Replacing the long-range repulsion in a C₁₂H₁₂ hydrocarbon with one hexagon by a short-range lower bound

The molecule is C₁₂H₁₂, with the SMILES C=CC=CC=C1C=CC(=C)C=C1. Its 12 carbons, numbered in that order, have one π orbital each, and the 12 bonds are 1–2–…–10, 11–12, 6–12 and 9–11. The Hamiltonian is H = −Σ tᵢⱼhᵢⱼ + U Σ nᵢ↑nᵢ↓ + Σ Vᵢⱼ(nᵢ − 1)(nⱼ − 1), where hᵢⱼ = Σσ (c†ᵢσ cⱼσ + h.c.) hops along a bond. The hopping tᵢⱼ is 2.2 eV on 2–3, 4–5, 6–7, 6–12, 8–9 and 9–11, and 2.6 eV on the other bonds, with U = 11.26 eV. The geometry is idealized as flat, with bonds of 1.4 Å, regular rings, radial bonds from the rings and 120° angles in the chains; 1–2–3–4, 2–3–4–5, 3–4–5–6 and 4–5–6–12 are trans. The last sum has each pair of atoms once. At r Å apart, Vᵢⱼ is Ohno's form U/√(1 + (Ur/14.4)²) rounded to 0.01 eV, which at the shortest distances gives 7.59 eV at 1.40 Å, 5.25 eV at 2.425 Å and 4.68 eV at 2.80 Å.

E₀ is the lowest energy of this finite Pariser–Parr–Pople model with 12 π electrons. How much of the repulsion can a short-range model keep, while staying below it as an operator?

Bounds are rounded outwards (lower ones down, upper ones up), and the uniform repulsion W is rounded down. Errors come from the printed numbers.

Up to one-body terms the repulsion is ½Σᵢⱼ Vᵢⱼnᵢnⱼ, with Vᵢᵢ = U. Some of its rows are:
atom 1: 11.26, 7.59, 5.25, 3.67, 2.87, 2.31, 2.20, 1.82, 1.63, 1.42, 1.67, 1.95
atom 2: 7.59, 11.26, 7.59, 5.25, 3.67, 2.87, 2.77, 2.20, 1.92, 1.63, 1.95, 2.31
atom 3: 5.25, 7.59, 11.26, 7.59, 5.25, 3.67, 3.28, 2.51, 2.20, 1.82, 2.31, 2.87
atom 4: 3.67, 5.25, 7.59, 11.26, 7.59, 5.25, 4.68, 3.28, 2.77, 2.20, 2.87, 3.67
atom 5: 2.87, 3.67, 5.25, 7.59, 11.26, 7.59, 5.25, 3.67, 3.28, 2.51, 3.67, 5.25
atom 6: 2.31, 2.87, 3.67, 5.25, 7.59, 11.26, 7.59, 5.25, 4.68, 3.28, 5.25, 7.59

Put xᵢ = nᵢ − 1, so that Σxᵢ = 0; all eigenvalues below are on such neutral vectors. If V − W is positive semidefinite on them, dropping ½x·(V − W)x can only lower the energy. This is Onsager's argument, and it leaves the repulsion W and a one-body potential. The simpler model's ground state, tried in the full H, also gives an upper bound. A uniform on-site W can be as large as V's least eigenvalue, 1.747 eV, whose charge pattern is (−0.003, −0.004, 0.04, −0.13, 0.23, −0.50, 0.38, −0.34, 0.41, −0.10, −0.33, 0.35). With W = 1.74 eV, the dropped term's mean in H's numerical ground state is spread over V's eigenvectors as follows.

eigenvalue v | ⟨x²⟩ along it | ½(v − 1.74)⟨x²⟩
1.747 | 0.7274 | 0.003
2.311 | 0.5997 | 0.171
2.540 | 0.6004 | 0.240
3.034 | 0.5819 | 0.376
3.240 | 0.5568 | 0.418
4.152 | 0.5234 | 0.631
5.660 | 0.2921 | 0.573
8.220 | 0.1735 | 0.562
9.026 | 0.1136 | 0.414
13.860 | 0.1304 | 0.790
23.509 | 0.0437 | 0.476

A small semidefinite program then chooses, for each of three ranges, a W that is positive semidefinite on neutral vectors and makes that mean nearly least, and V − W ⪰ 0 is checked exactly after rounding. The longest-ranged W is not shown. The table has each entry where some W isn't 0.

atom or pair | V | W on-site | W up to one bond
1 | 11.26 | 5.59 | 6.35
2 | 11.26 | 0.74 | 5.14
3 | 11.26 | 3.59 | 2.65
4 | 11.26 | 1.05 | 3.49
5 | 11.26 | 3.64 | 4.35
6 | 11.26 | 0.10 | 3.26
7 | 11.26 | 1.94 | 4.02
8 | 11.26 | 2.77 | 4.85
9 | 11.26 | 0.19 | 2.02
10 | 11.26 | 5.90 | 4.43
11 | 11.26 | 2.47 | 5.03
12 | 11.26 | 2.70 | 4.62
1–2 | 7.59 | 0 | 2.37
2–3 | 7.59 | 0 | 0.94
3–4 | 7.59 | 0 | 0.19
4–5 | 7.59 | 0 | 1.47
5–6 | 7.59 | 0 | 0.96
6–7 | 7.59 | 0 | 0.71
6–12 | 7.59 | 0 | 0.94
7–8 | 7.59 | 0 | 1.51
8–9 | 7.59 | 0 | 0.68
9–10 | 7.59 | 0 | −0.11
9–11 | 7.59 | 0 | 0.82
11–12 | 7.59 | 0 | 1.86

Each interacting model's energy is certified by Barta's inequality in Lieb's cone of spin-reflection-positive states, in about 14 s. The best determinant found, which breaks spin symmetry with |n↑ − n↓| up to 0.53, gives −24.591 eV, which is 1.843 eV above the last row's upper bound. Errors are measured from that bound, as shares of this correlation energy.

W | largest eigenvalue of V − W | dropped term's mean in H's state | Σ⟨nᵢ↑nᵢ↓⟩ in the simpler model | E₀ ≥ | E₀ ≤ | lower bound's error
none (Hartree) | 23.51 | 8.432 | 3.00 | −36.894 | −23.996 | 568%
uniform on-site | 21.77 | 4.654 | 2.65 | −31.980 | −25.197 | 301%
on-site | 21.01 | 3.142 | 2.45 | −30.189 | −25.565 | 204%
up to one bond | 17.67 | 1.760 | 2.37 | −28.456 | −26.064 | 110%
up to two bonds | 9.56 | 0.722 | 2.24 | −27.199 | −26.387 | 42%
all of V | 0.00 | 0.000 | 2.17 | −26.435 | −26.434 | –

Cutting V off in the fluctuations x, while keeping the one-body potential, isn't safe. Taking U alone or U and the bonds' Vᵢⱼ as W leaves least eigenvalues of −9.51 and −11.28 eV in V − W, and gives energies of about −15.296 and −35.082 eV, the first of which is above E₀.